Bounds on the magnetization curve of the spin-1/2 Heisenberg antiferromagnet on the octahedral lattice

Spins 1/2 sit on the infinite octahedral lattice (corner-sharing octahedra, as the anions of a cubic perovskite). Its 3D cell has three sites (A1 to A3), and A2(−1,0,0) is A2 shifted by (−1,0,0) cells. Each cell's twelve bonds are equivalent, with J = 1: A1–A2, A1–A2(−1,0,0), A1–A2(0,0,1), A1–A2(−1,0,1), A1–A3, A1–A3(−1,0,0), A1–A3(0,1,0), A1–A3(−1,1,0), A2–A3, A2–A3(0,1,0), A2–A3(0,0,−1), A2–A3(0,1,−1).
H = Σ J Sᵢ·Sⱼ − h Σ Sᶻᵢ counts each bond once, with ħ = 1. Bound the ground-state energy per site e at every h ≥ 0, and the field h* at which all spins become polarized.

Decimal bounds and ranges are rounded outwards (lower ends down, upper ends up). Gaps come from the rounded bounds.

Let c be the mean of ⟨S·S⟩ over the bonds, and m that of ⟨Sᶻ⟩. Then e = 4c − hm. A piece with total spin T has Tᶻ ≤ T, so any rising line under its levels, plotted against T, is an operator inequality in Tᶻ. Averaged over the piece's symmetry copies, it holds for these means in any state. S₁, S₂, … are a piece's spins as listed, and a sum of spins shares its letter with its quantum number.

The bond A1–A2 has levels −3/4, 1/4 at T = 0, 1, so c ≥ max[−3/4, 2m − 3/4].
(a) On the square pyramid {A1, A2, A2(0,0,1), A3, A3(0,1,0)}, K = S₂+S₃, L = S₄+S₅ and T = S₁+K+L give S₁·K + S₁·L + K·L = (1/2)T(T+1) − (1/2)L(L+1) − (1/2)K(K+1) − 3/8. Its lowest level for each T is −2, −1/2, 2 at T = 1/2, 3/2, 5/2, and Tᶻ averages to 5m. So
  8c ≥ max[−2, (15/2)m − 11/4, (25/2)m − 17/4].

Minimizing e under these, with c ≤ 1/4 and |m| ≤ 1/2, gives a broken line:
h | optimal c | optimal m | e ≥
0 to 15/4 | −1/4 | 1/10 | −1 − (1/10)h
15/4 to 25/4 | −1/16 | 3/10 | −1/4 − (3/10)h
above 25/4 | 1/4 | 1/2 | 1 − (1/2)h
As e is concave in h, and its slope is at least −1/2, only the corners need proof, each by a positive combination of the inequalities:
  h = 0: e = 4c ≥ −1
  h = 15/4: e = (1/4)(16c − 15m) ≥ −11/8
  h = 25/4: e = (1/4)(16c − 25m) ≥ −17/8

Trial states give upper bounds. In the cone state the spins have azimuth 0° at A1, 120° at A2, 240° at A3 in every cell, and one polar angle θ. So e ≤ −(1/2) sin²θ + cos²θ − (1/2)h cos θ, which is least at cos θ = (1/6)h, up to 1.
State 1 has A1 down and the rest up: c = −1/12 and m = 1/6, so e ≤ −1/3 − (1/6)h.
State 2 has all spins up: c = 1/4 and m = 1/2, so e ≤ 1 − (1/2)h.

The pieces are added one at a time below. Gaps are relative to 0.500, the size of the trial energy at h = 0. The last column is what the inequalities allow once e is at most the trial energy, before that is rounded.
h | e ≥ from bonds | with (a) | e ≤ | gap | m over its saturated value
0 | −3.000 | −1.000 | −0.500 (cone) | 100% | ≤ 0.47
1 | −3.000 | −1.100 | −0.541 (cone) | 112% | ≤ 0.61
2 | −3.000 | −1.200 | −0.666 (state 1) | 107% | ≤ 0.69
3 | −3.000 | −1.300 | −0.875 (cone) | 85% | ≤ 0.77
4 | −3.000 | −1.450 | −1.166 (cone) | 57% | 0.08 to 0.86
5 | −3.000 | −1.750 | −1.541 (cone) | 42% | 0.26 to 0.94
6 | −3.000 | −2.050 | −2.000 (state 2) | 10% | 0.55 to 1.00

Above h = 25/4 the lower bound equals the polarized state's energy, so h* ≤ 25/4. The cone is lower than that state up to h = 6. So 6.000 ≤ h* ≤ 6.250.